Bounds on the lowest ²B₃u and ⁴B₁g levels of He₂H₂³⁺ (square, R = 1.5 bohr)

Three electrons move in the continuum around fixed nuclei: He(1), H(1), He(2) and H(2) go round a square of side R, where R = 1.5. In atomic units Ĥ = h₁ + h₂ + h₃ + 1/r₁₂ + 1/r₁₃ + 1/r₂₃, with h = −∇²/2 − 2/r_He(1) − 1/r_H(1) − 2/r_He(2) − 1/r_H(2). Energies omit the nuclear repulsion, 4·2/1.5 + 1/2.1213 + 4/2.1213 ≈ 7.690. The point group is D2h, with He(1) at (1.06, 0, 0), H(1) at (0, 1.06, 0), He(2) at (−1.06, 0, 0) and H(2) at (0, −1.06, 0). In each of the sectors ²B₃u (transforming like x) and ⁴B₁g (transforming like xy), the levels are E₀ ≤ E₁ ≤ …, with each multiplet counted once. Enclose E₀.

Bounds are rounded outwards (lower ones and ρ down, upper ones up). Percentage gaps come from the printed numbers.

The simplest bound unites the centres. With the hydrogen-like g_A = −∇²/2 − 6/r_A, h = (1/3)g_He(1) + (1/6)g_H(1) + (1/3)g_He(2) + (1/6)g_H(2), so dropping the repulsion and filling each g's shells gives at least −40.5 for doublets (1s² 2s) and −27 for quartets (1s 2s 2p). The states of h below −0.95 are counted by the eigenvalues above 1 of its Birman–Schwinger kernel. Expanding that in 2024 Sturmians, with a bound on the rest, shows that eigenvalue number 28 is at most 0.974, so there are only 27: 7×ag + 5×b₃u + 4×b₂u + 4×b₁u + 2×b₁g + 2×b₂g + 2×b₃g + au. Gaussian orbitals |i⟩ approximate those, and b₂u + 3×ag + 2×b₃u + b₁g + b₂g + b₃g more allow for correlation. Bounds on their residuals prove h ≥ Σ eᵢ|i⟩⟨i| − 0.95(1 − P), where P projects on all 36. These are the main ones used below, with their radius about the centre of charge, their mean inverse distance from each kind of centre (which shows where they sit) and their e:

orbital | √⟨r²⟩ | ⟨1/r_He(1)⟩ | ⟨1/r_H(1)⟩ | e
1ag | 1.13 | 1.16 | 0.80 | −4.612
1b₃u | 1.29 | 1.35 | 0.66 | −4.072
1b₂u | 1.46 | 0.66 | 1.01 | −3.053
2ag | 1.52 | 0.92 | 0.84 | −2.629
1b₁u | 1.6 | 0.63 | 0.61 | −2.523
3ag | 2.3 | 0.55 | 0.54 | −2.071
1b₁g | 2.1 | 0.59 | 0.57 | −1.943
1b₂g | 2.2 | 0.57 | 0.48 | −1.815
2b₃u | 2.7 | 0.53 | 0.41 | −1.730
2b₂u | 3.0 | 0.39 | 0.48 | −1.513
3b₂u | 2.9 | 0.44 | 0.44 | −1.227

Without repulsion a configuration has its bare energy, the sum of its e. Bazley's projection restores part of the repulsion: by Cauchy–Schwarz, 1/r₁₂ is at least the operator that is (Q r₁₂ Q)⁻¹ on a set Q of orbital pairs and 0 elsewhere. One use of it is to split Ĥ into pairs, as half the sum of hᵢ + hⱼ + 2/rᵢⱼ. Each term is then above −7.643 (³B₃u) as a triplet and −7.827 (¹Ag) as a singlet. That gives (3/4)(−7.643 − 7.827) ≥ −11.603 for doublets, which have on average 3/2 pairs of each kind, and (3/2)(−7.643) ≥ −11.465 for quartets, whose three pairs are all triplets. With the three projected repulsions kept together, a state with an electron outside P is only known to lie above the other two electrons' bound plus that electron's −0.95. That is a ceiling on the bounds, at −8.461 − 0.95 = −9.411 for doublets and −8.153 − 0.95 = −9.103 for quartets. With all pairs in Q, the sectors with the lowest bounds are:

sector | lowest configuration | bare | configurations | E₀ ≥
²B₃u | (1ag)² 1b₃u | −4.612 − 4.612 − 4.072 = −13.296 | 2115 | −11.171
²Ag | 1ag (1b₃u)² | −4.612 − 4.072 − 4.072 = −12.756 | 2158 | −10.644
²B₂u | (1ag)² 1b₂u | −4.612 − 4.612 − 3.053 = −12.277 | 1997 | −10.330
²B₁g | 1ag 1b₃u 1b₂u | −4.612 − 4.072 − 3.053 = −11.737 | 1955 | −9.961
²B₁u | (1ag)² 1b₁u | −4.612 − 4.612 − 2.523 = −11.747 | 1912 | −9.885
⁴B₁g | 1ag 1b₃u 1b₂u | −4.612 − 4.072 − 3.053 = −11.737 | 925 | −10.066
⁴B₃u | 1ag 1b₃u 2ag | −4.612 − 4.072 − 2.629 = −11.313 | 935 | −9.647
⁴B₂g | 1ag 1b₃u 1b₁u | −4.612 − 4.072 − 2.523 = −11.207 | 883 | −9.602
⁴B₂u | 1ag 1b₃u 1b₁g | −4.612 − 4.072 − 1.943 = −10.627 | 911 | −9.146
⁴B₁u | 1ag 1b₃u 1b₂g | −4.612 − 4.072 − 1.815 = −10.499 | 886 | ceiling

The next bare energies in ²B₃u are 1ag 1b₃u 2ag at −11.313, (1ag)² 2b₃u at −10.954 and 1ag 1b₃u 3ag at −10.755. The next bare energies in ⁴B₁g are 1ag 1b₃u 2b₂u at −10.197, 1ag 1b₃u 3b₂u at −9.911 and 1b₃u 1b₂u 2ag at −9.754. With Q limited to pairs of the lowest orbitals (58 s in all), the ceiling and the first two levels' bounds are:

orbitals | ²B₃u ceiling | E₀ ≥ | E₁ ≥ | ⁴B₁g ceiling | E₀ ≥ | E₁ ≥
2 | −9.463 | −11.339 | −10.820 | −9.140 | −11.244 | −9.756
3 | −9.457 | −11.332 | −10.820 | −9.140 | −10.173 | −9.704
4 | −9.455 | −11.295 | −10.252 | −9.130 | −10.160 | −9.694
6 | −9.436 | −11.270 | −10.217 | −9.121 | −10.145 | −9.685
9 | −9.434 | −11.250 | −9.873 | −9.117 | −10.114 | −9.681
13 | −9.432 | −11.246 | −9.734 | −9.117 | −10.105 | −9.395
27 | −9.427 | −11.229 | −9.525 | −9.113 | −10.092 | ceiling
31 | −9.416 | −11.203 | −9.468 | −9.107 | −10.082 | ceiling
36 | −9.411 | −11.171 | −9.454 | −9.103 | −10.066 | ceiling

For a normalized ψ of K symmetrized correlated Gaussians, λ = ⟨Ĥ⟩ is an upper bound and r = (Ĥ − λ)ψ is the residual. If λ < ρ ≤ E₁, then (Ĥ − E₀)(Ĥ − ρ) ≥ 0, which gives Temple's E₀ ≥ λ − ‖r‖²/(ρ − λ). Even with half its kinetic energy, h is certified to stay above −7. So with T the electrons' kinetic energy and any s > 0, Ĥ + c ≥ (T + s)/2 for c = 21 + s/2. Dividing the product by Ĥ + c discounts the residual's short wavelengths, and gives the weighted bound E₀ ≥ λ − μ(ρ + c)/(ρ − λ) for a certified μ ≥ 2⟨r|(T + s)⁻¹|r⟩. Both norms are rounded up far enough to cover the rounding of λ.

²B₃u has ρ = −9.454, s = 5 and c = 23.5:

K | λ | ‖r‖² | μ | Temple's bound | weighted bound | seconds
2 | −10.824 | 10.2 | 0.313 | −18.27 | −14.034 | 0.3
4 | −10.975 | 9.57 | 0.194 | −17.27 | −12.767 | 0.6
8 | −11.038 | 6.53 | 0.0875 | −15.17 | −11.814 | 1.4
16 | −11.074 | 3.98 | 0.0308 | −13.54 | −11.342 | 4.4
32 | −11.0873 | 2.32 | 0.0102 | −12.51 | −11.1751 | 14
64 | −11.0910 | 1.25 | 0.00251 | −11.855 | −11.1126 | 58
128 | −11.09201 | 0.626 | 0.000649 | −11.475 | −11.09758 | 190

In the last row ρ − λ = 1.63801, so the weighted bound subtracts 0.000649·14.046/1.63801 ≤ 0.00557.

⁴B₁g has ρ = −9.103, s = 5 and c = 23.5:

K | λ | ‖r‖² | μ | Temple's bound | weighted bound | seconds
2 | −9.844 | 9.29 | 0.251 | −22.4 | −14.721 | 0.3
4 | −9.962 | 6.24 | 0.105 | −17.23 | −11.722 | 0.7
8 | −10.003 | 4.46 | 0.0457 | −14.96 | −10.735 | 1.9
16 | −10.024 | 3.35 | 0.0185 | −13.67 | −10.314 | 5.2
32 | −10.0324 | 1.71 | 0.00518 | −11.88 | −10.1127 | 17
64 | −10.0345 | 0.941 | 0.00134 | −11.05 | −10.0553 | 52
128 | −10.03506 | 0.443 | 0.000330 | −10.511 | −10.04016 | 200

In the last row ρ − λ = 0.93206, so the weighted bound subtracts 0.000330·14.397/0.93206 ≤ 0.00510.

Here are the lower bounds together. In brackets is each one's gap to the best upper bound, relative to the ionization energy (the ion's ground energy, from a separate trial function, less this level's upper bound: −8.436 + 11.092 = 2.656 for ²B₃u) and the mean electron repulsion (1.630 for ⁴B₁g).

method | ²B₃u | ⁴B₁g
united centres | −40.5 (1107%) | −27 (1041%)
bare | −13.296 (83%) | −11.737 (104%)
pairs | −11.603 (19%) | −11.465 (88%)
Bazley, 36 orbitals | −11.171 (3.0%) | −10.066 (1.9%)
Temple | −11.475 (14%) | −10.511 (29%)
weighted | −11.09758 (0.21%) | −10.04016 (0.31%)
E₀ ∈ | [−11.09758, −11.09201] | [−10.04016, −10.03506]

⁴B₁g − ²B₃u is in [1.05185, 1.06252], and the first row whose bound on ⁴B₁g proves that order is "Bazley, 36 orbitals". Adding at least 7.690 for the centres puts ²B₃u above −3.408, at least 1.439 above separated ground-state He + He⁺ + H⁺ + H⁺ (at most −(2 − 5/16)² − 2 ≤ −4.847, by a screened 1s² trial function). Adding at least 7.690 for the centres puts ⁴B₁g above −2.351, at least 2.149 above separated ground-state He⁺ + He⁺ + H + H⁺ (−2 − 2 − 1/2 = −4.5). The lowest doublet is ²B₃u, as the same methods give ²Ag ≥ −10.644, ²B₂u ≥ −10.330, ²B₁g ≥ −9.961 and at least −9.885 in every other sector. The lowest quartet is ⁴B₁g, as the same methods give ⁴B₃u ≥ −9.647, ⁴B₂g ≥ −9.602, ⁴B₂u ≥ −9.146 and at least −9.103 in every other sector. The last trial functions have these means, which are not bounds (Σ runs over the electrons or their pairs, and equivalent centres are averaged):

state | kinetic energy | r₁₂ | Σ1/rᵢⱼ | Σ1/r_He(1) | Σ1/r_H(1)
²B₃u | 5.169 | 1.84 | 2.055 | 3.468 | 2.221
⁴B₁g | 5.385 | 2.07 | 1.630 | 3.082 | 2.360